Free energy of the two-species Widom–Rowlinson gas on a two-dimensional net with coordination 2, 3 and 5

The infinite net has sites A, B and C in each cell (x,y). The bonds are A–B, A–C(−1,−1), A–C(−1,1), B–C, C–C(0,1) and their translates, where a bare letter means cell 0. Each site is empty (0, with n = 0) or holds a particle a or b (n = 1). cᵢⱼ is 1 for two particles of different species and otherwise 0. The Boltzmann weight has a factor (1 − cᵢⱼ) for each bond and 3^nᵢ for each site. Z sums these weights on a box of N sites with free boundaries. Bound p = lim (ln Z)/N, which is −βf per site.

Bounds are rounded outwards (lower ones down, upper ones up), and the gaps between them come from the printed numbers.

Give the states 0, a, b independent probabilities (1/4, 3/4, 0) on every site, which breaks no exclusion. By Gibbs–Bogoliubov, p is at least any state's entropy plus its mean log weight, here 0.5623 + (3/4) ln 3, so p ≥ 1.3862.

Order the sites by y, then x, then letter, and write the weight as a product of one factor W per site, which depends on that site and on a few earlier ones, its shield. Summing over the last site turns its W into a number R(shield), and so on backwards, so each site multiplies Z by between min R and max R. Moving a positive factor from some sites in one W to their translates in another leaves p unchanged, and can make R more even. Each site is numbered 0, and its shield 1, 2, … is the first k of its list, but always includes those before the semicolon, with which it interacts.
A: C(−1,−1); C(−1,0), C(0,−1), A(1,−1), C(−2,0), A(−1,0), C(1,−1)
B: A; C(0,−1), A(1,−1), C(−1,0), C(1,−1), A(2,−1), C(2,−1)
C: B, A(1,−1), C(0,−1); C(−1,0), C(1,−1), A(2,−1), A
Shield states are listed up to permuting the species. States that break an exclusion within the shield cannot occur, and are left out.

With nothing moved, only the sites that interact with site 0 matter.
A: W = (1 − c₀₁) · 3^n₀, so R(0) = 1 + 2×3 = 7, R(a) = 1 + 3 = 4.
B: W = (1 − c₀₁) · 3^n₀, so R(0) = 1 + 2×3 = 7, R(a) = 1 + 3 = 4.
C: W = (1 − c₀₁)(1 − c₀₂)(1 − c₀₃) · 3^n₀, so R(000) = 1 + 2×3 = 7, R(0ab) = R(a0b) = R(aab) = R(ab0) = R(aba) = R(abb) = 1, and otherwise R = 4.
Hence 4 × 4 × 1 ≤ e^(3p) ≤ 7 × 7 × 7, and 0.924 ≤ p ≤ 1.946.

At k = 1, move factors from 1 of A to 0 of C; 1 of B to 0 of A; 1 of C to 0 of B and 3 of C to 0 of C.
A: W = (1 − c₀₁) · 3^n₀ · (5/3)^(−n₀ + n₁), so R(0) = 1 + 2×9/5 = 23/5, R(a) = 5/3 + 3 = 14/3.
B: W = (1 − c₀₁) · 3^n₀ · (5/3)^n₁ · (4/5)^n₀, so R(0) = 1 + 2×12/5 = 29/5, R(a) = 5/3 + 4 = 17/3.
C: W = (1 − c₀₁)(1 − c₀₂)(1 − c₀₃) · 3^n₀ · (3/5)^n₀ · (5/4)^(−n₀ + n₁ + n₃), so R(000) = 1 + 2×36/25 = 97/25, R(0a0) = 1 + 36/25 = 61/25, R(0ab) = R(ab0) = 5/4, R(a0a) = R(aaa) = 25/16 + 9/4 = 61/16, R(a0b) = R(aab) = R(aba) = R(abb) = 25/16, and otherwise R = 61/20.
Hence 23/5 × 17/3 × 5/4 ≤ e^(3p) ≤ 14/3 × 29/5 × 97/25, and 1.161 ≤ p ≤ 1.552.

Next, arbitrary moved factors are optimized for each side separately, the lower one by a local search, which tries breaking the symmetry only up to k = 6. The upper bound is then the Markov entropy decomposition, which replaces the entropy per site by that of a site given its shield. Gaps are relative to Δ ≈ 1.42, the midpoint of the best bounds.
k | shield states | p ≥ | p ≤ | gap/Δ | time
1 | 18 | 1.409 | 1.536 | 8.9% | 0.3 s
2 | 23 | 1.409 | 1.484 | 5.3% | 0.3 s
3 | 39 | 1.410 | 1.456 | 3.2% | 0.2 s
4 | 114 | 1.410 | 1.437 | 1.9% | 0.5 s
5 | 339 | 1.410 | 1.430 | 1.4% | 0.7 s
6 | 1,014 | 1.411 | 1.424 | 0.92% | 7 s
7 | 2,796 | 1.411 | 1.423 | 0.85% | 11 s

Adding A(1,−1) for A, C(−1,0) for B and C(−1,0) for C at k = 4 divides the gap by 1.7. The table's best lower bound uses factors that break the symmetry as the product state does. The symmetric ones found give only 1.391. The Bethe approximation, 1.4132, is not excluded by the bounds. At k = 5, the upper bound is 1.946 with nothing moved, 1.536 with one-site factors, 1.454 with pairs and 1.430 with triples, as with all factors.

The local distribution that attains the k = 7 upper bound has, uncertified, ⟨nᵢ⟩ = 0.685, against 0.750 in the product state. With the weight 3^(nᵢ) changed to w^(nᵢ), the bounds on p are these.
w | product state ≥ | k = 5 ≥ | k = 5 ≤
3/2 | 0.916 | 0.997 | 1.011
2 | 1.098 | 1.149 | 1.172
5/2 | 1.252 | 1.285 | 1.310
3 | 1.386 | 1.410 | 1.430
4 | 1.609 | 1.624 | 1.637
5 | 1.791 | 1.8020 | 1.8092
8 | 2.197 | 2.2017 | 2.2038